Lowest level of a quantum-well structure with 200 meV barriers

In this cross-section the outer rectangles reach to infinity. The inner columns are 5, 3 and 5 nm wide, and the inner rows, from the top, 3 and 3 nm high.

  1    2   [3]   4    5
 [6]  [7]  [8]  [9] [10]
 11  [12] [13] [14]  15
 16  [17]  18   19   20

Brackets mark the well material, with V = 0 and effective mass m = 0.2. Elsewhere V = 200 meV and m = 0.22. Bound the lowest level E of −∇·c∇ + V in the plane, where c = (38.1/m) meV·nm², and its binding energy below the continuum of the quantum wells. Then bound the probabilities of some well-occupied rectangles.

Bounds, including those on the binding energy and probabilities, are rounded outwards (lower ones down, upper ones up). Gaps, binding energies and the probabilities' ranges come from the printed bounds.

In meV and nm, c = 190.5 in the well and 173.2 outside. Motion along any one column or row costs at least that line's one-dimensional lowest level ε.

line | well widths | ε ≥
column 1, 6, 11, 16 | 3 nm | 70.4
column 2, 7, 12, 17 | unbounded | 0
column 3, 8, 13, 18 | unbounded | 0
column 4, 9, 14, 19 | 6 nm | 28.7
column 5, 10, 15, 20 | 3 nm | 70.4
row 1, 2, 3, 4, 5 | 3 nm | 70.4
row 6, 7, 8, 9, 10 | unbounded | 0
row 11, 12, 13, 14, 15 | 13 nm | 8.2
row 16, 17, 18, 19, 20 | 5 nm | 37.2

The outermost lines put the continuum's edge between 37.2615 and 37.2616. With ε as the potential along the other axis, and the smaller c throughout, the adiabatic bound is E ≥ 11.4 by columns and 20.6 by rows. Hard walls around a 13×6 nm rectangle give E ≤ 190.5×205π²/6084 ≤ 63.4, too high to show binding.

Hersch's method gives each shared border its own number p, and adds p∫ψ² over that border to the energy on one side and −p∫ψ² on the other, which changes nothing in total. Each rectangle then separates into intervals with these Robin coefficients at their ends (c∂ψ/∂n + pψ = 0), and E is at least the lowest rectangle's level. The table gives each interval's two coefficients and its ground state, with rounded constants and coordinates measured within the rectangle, and adds up the exact levels, each rounded down.

rectangle | x ends: ground state | y ends: ground state | level ≥
1 | (open, −16): exp(0.0924x) | (−172, open): exp(−0.993y) | 200 − 1.5 − 170.9 = 27.6
2 | (16, −90): cosh(0.524x + 0.18) | (−146, open): exp(−0.843y) | 200 − 47.5 − 123.1 = 29.4
3 | (90, 104): cos(0.517x − 0.74) | (−66, open): exp(−0.346y) | 50.9 − 22.9 = 28.0
4 | (−104, 16): cosh(0.603(5−x) + 0.15) | (−136, open): exp(−0.785y) | 200 − 62.9 − 106.9 = 30.2
5 | (−16, open): exp(−0.0924x) | (−172, open): exp(−0.993y) | 200 − 1.5 − 170.9 = 27.6
6 | (open, −72): exp(0.378x) | (70, 172): sin(0.542(3−y) + 0.54) | −27.3 + 55.9 = 28.6
7 | (72, −12): sin(0.159x + 0.40) | (−6, 146): sin(0.351(3−y) + 0.43) | 4.8 + 23.4 = 28.2
8 | (12, 28): cos(0.255x − 0.24) | (−2, 66): cos(0.283y + 0.037) | 12.3 + 15.2 = 27.5
9 | (−28, 80): sinh(0.0701(5−x) + 0.17) | (8, 136): sin(0.392(3−y) + 0.50) | −1.0 + 29.2 = 28.2
10 | (−80, open): exp(−0.420x) | (92, 172): sin(0.570(3−y) + 0.56) | −33.6 + 61.9 = 28.3
11 | (open, −154): exp(0.889x) | (14, −70): cosh(0.445y + 0.18) | 200 − 137.0 − 34.3 = 28.7
12 | (154, 12): sin(0.289x + 0.34) | (34, 6): cos(0.249y − 0.62) | 15.8 + 11.8 = 27.6
13 | (−12, 24): cos(0.111x + 0.52) | (124, 2): sin(0.363y + 0.51) | 2.3 + 25.1 = 27.4
14 | (−24, 146): sin(0.123(5−x) + 0.16) | (178, −8): sin(0.362y + 0.37) | 2.8 + 24.9 = 27.7
15 | (−146, open): exp(−0.843x) | (92, −92): exp(0.531y) | 200 − 123.1 − 48.9 = 28.0
16 | (open, −172): exp(0.993x) | (open, −14): exp(0.0808y) | 200 − 170.9 − 1.2 = 27.9
17 | (172, 116): sin(0.420x + 0.44) | (open, −34): exp(0.178y) | 33.6 − 6.1 = 27.5
18 | (−116, −2): cosh(0.692(3−x) − 0.017) | (open, −124): exp(0.716y) | 200 − 83.0 − 88.8 = 28.2
19 | (2, 146): sin(0.263(5−x) + 0.30) | (open, −178): exp(1.03y) | 200 + 11.9 − 183.0 = 28.9
20 | (−146, open): exp(−0.843x) | (open, −92): exp(0.531y) | 200 − 123.1 − 48.9 = 28.0

Hence E ≥ 27.4, set by rectangle 13. Subdividing tightens this. Each row below uses the optimal p on its grid for the lower bound, and Rayleigh–Ritz with piecewise biquadratic functions for the upper one. Those end in exponential tails.

parts per inner side | per open side | numbers p | lower | upper | gap/binding | time
1 | 1 | 31 | 27.85 | 31.97 | 50% | 5 ms
2 | 2 | 142 | 28.56 | 29.09 | 6.4% | 20 ms
4 | 4 | 604 | 28.81 | 28.96 | 1.8% | 50 ms
8 | 8 | 2488 | 28.906 | 28.942 | 0.43% | 0.3 s
16 | 17 | 10676 | 28.9310 | 28.9397 | 0.10% | 2.4 s

It binds by 8.3218 to 8.3306 meV (the table divides by the first), where the adiabatic bound allows 16.7 and the certificate 9.9.

Add a potential ±v where the ground state has probability P. As a trial state it gives E(±v) ≤ E ± vP, so with E ≤ 28.9397, Hersch's lower bounds on E(+v) and E(−v) confine P.

place | v | E(+v) ≥ | E(−v) ≥ | proved range of P | best trial state
12 | 2 | 29.3143 | 28.4805 | 18.7% to 23.0% | 20.9%
7 | 2 | 29.1987 | 28.6021 | 12.9% to 16.9% | 14.9%
8 | 5 | 29.6097 | 28.1402 | 13.4% to 16.0% | 14.7%
13 | 5 | 29.5597 | 28.2081 | 12.4% to 14.7% | 13.5%
the barrier | 5 | 29.0960 | 28.7119 | 3.1% to 4.6% | 3.9%